Replacing the long-range repulsion in a 12-dot piece of the triangular lattice by a short-range lower bound

The dots, with one orbital each, lie on a triangular grid:

   1           2   3
 4   5   6   7   8
       9  10  11
        12

The 20 nearest-neighbour bonds are 2–3, 4–5–6–7–8, 9–10–11, 1–4, 1–5, 2–7, 2–8, 3–8, 5–9, 6–9, 6–10, 7–10, 7–11, 8–11, 9–12 and 10–12. The Hamiltonian is H = −t Σ hᵢⱼ + U Σ nᵢ↑nᵢ↓ + Σ Vᵢⱼnᵢnⱼ, where hᵢⱼ = Σσ (c†ᵢσ cⱼσ + h.c.) hops along a bond. Here t = 1 and U = 4, so energies are in units of t. The last sum has each pair of dots once. At r spacings apart, Vᵢⱼ is 1/r rounded to 0.01.

E₀ is the lowest energy of this finite extended Hubbard model with four electrons. How much of the repulsion can a short-range model keep, while staying below it as an operator?

Bounds are rounded outwards (lower ones down, upper ones up), and the uniform repulsion W is rounded down. Errors come from the printed numbers.

Up to one-body terms the repulsion is ½Σᵢⱼ Vᵢⱼnᵢnⱼ, with Vᵢᵢ = U. Some of its rows are:
dot 1: 4.00, 0.33, 0.25, 1.00, 1.00, 0.58, 0.38, 0.28, 0.50, 0.38, 0.29, 0.33
dot 2: 0.33, 4.00, 1.00, 0.28, 0.38, 0.58, 1.00, 1.00, 0.38, 0.50, 0.58, 0.33
dot 3: 0.25, 1.00, 4.00, 0.22, 0.28, 0.38, 0.58, 1.00, 0.29, 0.38, 0.50, 0.28
dot 4: 1.00, 0.28, 0.22, 4.00, 1.00, 0.50, 0.33, 0.25, 0.58, 0.38, 0.28, 0.38
dot 5: 1.00, 0.38, 0.28, 1.00, 4.00, 1.00, 0.50, 0.33, 1.00, 0.58, 0.38, 0.50
dot 6: 0.58, 0.58, 0.38, 0.50, 1.00, 4.00, 1.00, 0.50, 1.00, 1.00, 0.58, 0.58

Put xᵢ = nᵢ − ρᵢ, with ρ = (0.28, 0.36, 0.29, 0.3, 0.43, 0.3, 0.4, 0.46, 0.38, 0.36, 0.27, 0.17) rounded from the density of H's numerical ground state, so that Σxᵢ = 0; all eigenvalues below are on such neutral vectors. If V − W is positive semidefinite on them, dropping ½x·(V − W)x can only lower the energy. This is Onsager's argument, and it leaves the repulsion W and a one-body potential. The simpler model's ground state, tried in the full H, also gives an upper bound. A uniform on-site W can be as large as V's least eigenvalue, 2.641, whose charge pattern is (0.07, −0.20, 0.24, 0.01, −0.22, −0.04, 0.46, −0.40, 0.33, −0.55, 0.25, 0.05). With W = 2.64, the dropped term's mean in H's numerical ground state is spread over V's eigenvectors as follows.

eigenvalue v | ⟨x²⟩ along it | ½(v − 2.64)⟨x²⟩
2.641 | 0.3534 | 0.0002
2.649 | 0.3354 | 0.002
2.753 | 0.3172 | 0.018
2.809 | 0.3251 | 0.027
2.948 | 0.3106 | 0.048
3.011 | 0.2896 | 0.054
3.127 | 0.3056 | 0.074
3.597 | 0.2491 | 0.119
3.680 | 0.2214 | 0.115
4.644 | 0.1503 | 0.151
5.574 | 0.0837 | 0.123

A small semidefinite program then chooses, for each of three ranges, a W that is positive semidefinite on neutral vectors and makes that mean nearly least, and V − W ⪰ 0 is checked exactly after rounding. The longest-ranged W is not shown. The table has each entry where some W isn't 0.

dot or pair | V | W on-site | W up to one bond
1 | 4.00 | 2.93 | 3.61
2 | 4.00 | 2.86 | 3.39
3 | 4.00 | 2.74 | 3.51
4 | 4.00 | 2.95 | 3.52
5 | 4.00 | 2.62 | 3.27
6 | 4.00 | 2.65 | 3.04
7 | 4.00 | 2.46 | 3.09
8 | 4.00 | 2.71 | 3.21
9 | 4.00 | 2.60 | 3.10
10 | 4.00 | 2.56 | 3.25
11 | 4.00 | 2.67 | 3.17
12 | 4.00 | 3.01 | 3.36
1–4 | 1.00 | 0 | 0.64
1–5 | 1.00 | 0 | 0.49
2–3 | 1.00 | 0 | 0.53
2–7 | 1.00 | 0 | 0.34
2–8 | 1.00 | 0 | 0.37
3–8 | 1.00 | 0 | 0.42
4–5 | 1.00 | 0 | 0.47
5–6 | 1.00 | 0 | 0.25
5–9 | 1.00 | 0 | 0.23
6–7 | 1.00 | 0 | 0.32
6–9 | 1.00 | 0 | 0.22
6–10 | 1.00 | 0 | 0.28
7–8 | 1.00 | 0 | 0.20
7–10 | 1.00 | 0 | 0.26
7–11 | 1.00 | 0 | 0.23
8–11 | 1.00 | 0 | 0.29
9–10 | 1.00 | 0 | 0.30
9–12 | 1.00 | 0 | 0.36
10–11 | 1.00 | 0 | 0.34
10–12 | 1.00 | 0 | 0.44

Each interacting model's energy is certified by Cholesky factorization in every spin sector, in about 2.2 s. The best determinant found, which breaks spin symmetry with |n↑ − n↓| up to 0.26, gives −8.143, which is 0.327 above the last row's upper bound. Errors are measured from that bound, as shares of this correlation energy.

W | largest eigenvalue of V − W | dropped term's mean in H's state | Σ⟨nᵢ↑nᵢ↓⟩ in the simpler model | E₀ ≥ | E₀ ≤ | lower bound's error
none (Hartree) | 5.57 | 4.613 | 0.34 | −13.374 | −8.038 | 1500%
uniform on-site | 2.93 | 0.731 | 0.20 | −9.235 | −8.431 | 234%
on-site | 2.83 | 0.630 | 0.20 | −9.132 | −8.434 | 202%
up to one bond | 1.29 | 0.181 | 0.18 | −8.655 | −8.466 | 57%
up to two bonds | 0.33 | 0.070 | 0.17 | −8.541 | −8.469 | 22%
all of V | 0.00 | 0.000 | 0.17 | −8.471 | −8.470 | –

Cutting V off in the fluctuations x, while keeping the one-body potential, isn't safe. Taking U alone or U and the bonds' Vᵢⱼ as W leaves least eigenvalues of −1.36 and −1.54 in V − W, and gives energies of about −7.230 and −8.305, both above E₀.